A quantum dot of 18 unit cubes in two layers

Layer 1:
· A B C
D E F G
H I J ·

Layer 2:
· K L ·
M N O ·
P Q R ·

Layers are stacked along z, with x to the right and y up the page. Bound the lowest eigenvalue λ of the continuum −∇² in the union of A to R, with ψ = 0 on its surface. Which shared faces matter most to the lower bound?

Bounds are rounded outwards (lower ones down, upper ones up). Gaps and losses come from the printed bounds.

Enlarging the dot lowers λ, so the enclosing 4×3×2 box gives λ ≥ π²(1/16 + 1/9 + 1/4) ≥ 4.180. The ball of the same volume 18, with a radius just under 1.6258, lies lower too (Faber–Krahn), so λ ≥ π²/1.6258² ≥ 3.733. Along a wall-to-wall chord of length ℓ, the kinetic energy is at least π²/ℓ² per unit probability. Summed over the axis-parallel chords through a point, 1/ℓ² is 1/16 + 1/9 + 1/4 = 61/144 in E and F; 1/9 + 1/9 + 1/4 = 17/36 in A, B, I, J, N, O, Q and R; 1/16 + 1/4 + 1/4 = 9/16 in D; 1/9 + 1/4 + 1/4 = 11/18 in H, K, L, M and P; 1/16 + 1/4 + 1 = 21/16 in G; 1/9 + 1/4 + 1 = 49/36 in C. So λ ≥ 61π²/144 ≥ 4.180.

A plane section, which costs at least its own lowest level (certified separately), can replace two of the chords. Each cube then pays for its section and for the chord normal to it.

normal | sections and their lower bounds | a cheapest cube | λ ≥
x | AEIKNQ, BFJLOR 3.56; DHMP 4.93; CG 12.33 | E: 3.56 + π²/16 | 4.17
y | DEFGMNO 3.49; HIJPQR 3.56; ABCKL 4.69 | E: 3.49 + π²/9 | 4.58
z | ABCDEFGHIJ 2.31; KLMNOPQR 2.72 | A: 2.31 + π²/4 | 4.77

The inscribed 2×3×2 box ABEFIJKLNOQR gives λ ≤ 11π²/18 ≤ 6.032. A better trial state mixes the normalized ground states of three boxes, each extended by zero: u₁ on ABEFIJKLNOQR (2×3×2, level 6.032), u₂ on DEFHIJMNOPQR (3×2×2, level 6.032) and u₃ on ABCEFG (3×2×1, level 13.44). Where they overlap, (∫uᵢuⱼ, ∫∇uᵢ·∇uⱼ) is (0.656, 3.06) for u₁u₂; (0.394, 1.84) for u₁u₃; (0.116, 0.0121) for u₂u₃. These are rounded to the safe side, and ψ = 10u₁ + 10u₂ + u₃ has ∫ψ² ≥ 342.4 and ∫|∇ψ|² ≤ 1868.882, so λ ≤ 5.459.

Hersch's method gives each shared face its own number p, and adds p∫ψ² over that face to the energy on one side and −p∫ψ² on the other, which changes nothing in total. Each cube then separates into intervals with these Robin coefficients at their ends (∞ at walls), and λ is at least the lowest cube's level. The table gives each interval's two coefficients and its ground state, with rounded constants and coordinates measured within the cube, and adds up the exact levels, each rounded down.

cube | x ends: ground state | y | z | level ≥
A | (∞, 0.24): sin(1.71x) | (−1.12, ∞): sinh(0.607(1−y)) | (∞, −0.02): sin(1.56z) | 2.92 − 0.37 + 2.42 = 4.97
B | (−0.24, 2.38): sin(0.944(1−x) + 0.38) | (−0.6, ∞): sin(1.05(1−y)) | (∞, 0.27): sin(1.73z) | 0.89 + 1.10 + 2.97 = 4.96
C | (−2.38, ∞): sinh(2.34(1−x)) | (−0.8, ∞): sin(0.759(1−y)) | (∞, ∞): sin(πz) | −5.46 + 0.57 + 9.86 = 4.97
D | (∞, −1.21): sinh(0.811x) | (0.39, ∞): sin(1.79(1−y)) | (∞, 0): sin(πz/2) | −0.66 + 3.18 + 2.46 = 4.98
E | (1.21, 0.32): cos(1.11x − 0.83) | (0.43, 1.12): cos(1.14y − 0.36) | (∞, −0.01): sin(1.56z) | 1.23 + 1.29 + 2.44 = 4.96
F | (−0.32, 2.97): sin(0.936(1−x) + 0.31) | (0.73, 0.6): cos(1.09y − 0.59) | (∞, 0.23): sin(1.70z) | 0.87 + 1.19 + 2.90 = 4.96
G | (−2.97, ∞): sinh(2.95(1−x)) | (∞, 0.8): sin(1.96y) | (∞, ∞): sin(πz) | −8.73 + 3.83 + 9.86 = 4.96
H | (∞, −0.68): sin(0.949x) | (∞, −0.39): sin(1.27y) | (∞, 0): sin(πz/2) | 0.90 + 1.62 + 2.46 = 4.98
I | (0.68, 0.39): cos(0.983x − 0.61) | (∞, −0.43): sin(1.24y) | (∞, 0.01): sin(1.58z) | 0.96 + 1.52 + 2.48 = 4.96
J | (−0.39, ∞): sin(1.27(1−x)) | (∞, −0.73): sin(0.876y) | (∞, 0.06): sin(1.61z) | 1.62 + 0.76 + 2.58 = 4.96
K | (∞, 0.21): sin(1.69x) | (−1.13, ∞): sinh(0.633(1−y)) | (0.02, ∞): sin(1.58(1−z)) | 2.87 − 0.41 + 2.50 = 4.96
L | (−0.21, ∞): sin(1.42(1−x)) | (−0.62, ∞): sin(1.03(1−y)) | (−0.27, ∞): sin(1.38(1−z)) | 2.02 + 1.05 + 1.89 = 4.96
M | (∞, −1.21): sinh(0.811x) | (0.38, ∞): sin(1.78(1−y)) | (0, ∞): cos(πz/2) | −0.66 + 3.17 + 2.46 = 4.97
N | (1.21, 0.27): cos(1.08x − 0.84) | (0.44, 1.13): cos(1.15y − 0.37) | (0.01, ∞): sin(1.58(1−z)) | 1.17 + 1.31 + 2.48 = 4.96
O | (−0.27, ∞): sin(1.38(1−x)) | (0.59, 0.62): cos(1.05y − 0.51) | (−0.23, ∞): sin(1.41(1−z)) | 1.89 + 1.09 + 1.98 = 4.96
P | (∞, −0.69): sin(0.935x) | (∞, −0.38): sin(1.28y) | (0, ∞): cos(πz/2) | 0.87 + 1.64 + 2.46 = 4.97
Q | (0.69, 0.44): cos(1.01x − 0.60) | (∞, −0.44): sin(1.23y) | (−0.01, ∞): sin(1.56(1−z)) | 1.02 + 1.50 + 2.44 = 4.96
R | (−0.44, ∞): sin(1.23(1−x)) | (∞, −0.59): sin(1.06y) | (−0.06, ∞): sin(1.53(1−z)) | 1.50 + 1.13 + 2.34 = 4.97

Hence λ ≥ 4.96, set by B, E, F, G, I, J, K, L, N, O and Q, which beats the planes' 4.77. Subdividing tightens this. Each row below uses the optimal p on its grid for the lower bound, and Rayleigh–Ritz with piecewise triquadratic functions for the upper one. Graded parts grow as 1:3:5 from both ends.

parts per side | numbers p | functions | lower | upper | gap/upper | time
1 | 31 | 69 | 4.97 | 5.19 | 4.2% | 10 ms
2 equal | 340 | 819 | 5.042 | 5.140 | 1.9% | 70 ms
4 equal | 3088 | 7815 | 5.085 | 5.131 | 0.90% | 1.0 s
4 graded | 3088 | 7815 | 5.094 | 5.128 | 0.66% | 1.1 s
6 graded | 10836 | 27899 | 5.108 | 5.126 | 0.35% | 10 s

The undivided cubes give 4.977 with optimal p. Here one face at a time is held at p = 0, a plain Neumann cut, and the others are re-optimized.

face | size of its best p | λ ≥ | loss
F–G | 2.97 | 4.823 | 0.154
D–E | 1.22 | 4.847 | 0.130
M–N | 1.21 | 4.849 | 0.128
K–N | 1.12 | 4.855 | 0.122
A–E | 1.13 | 4.855 | 0.122
B–C | 2.38 | 4.936 | 0.041
F–J | 0.73 | 4.936 | 0.041
N–Q | 0.44 | 4.943 | 0.034
E–I | 0.43 | 4.944 | 0.033
B–F | 0.61 | 4.945 | 0.032
L–O | 0.62 | 4.953 | 0.024
P–Q | 0.69 | 4.954 | 0.023
O–R | 0.59 | 4.954 | 0.023
H–I | 0.68 | 4.954 | 0.023

No other face costs more than the last row.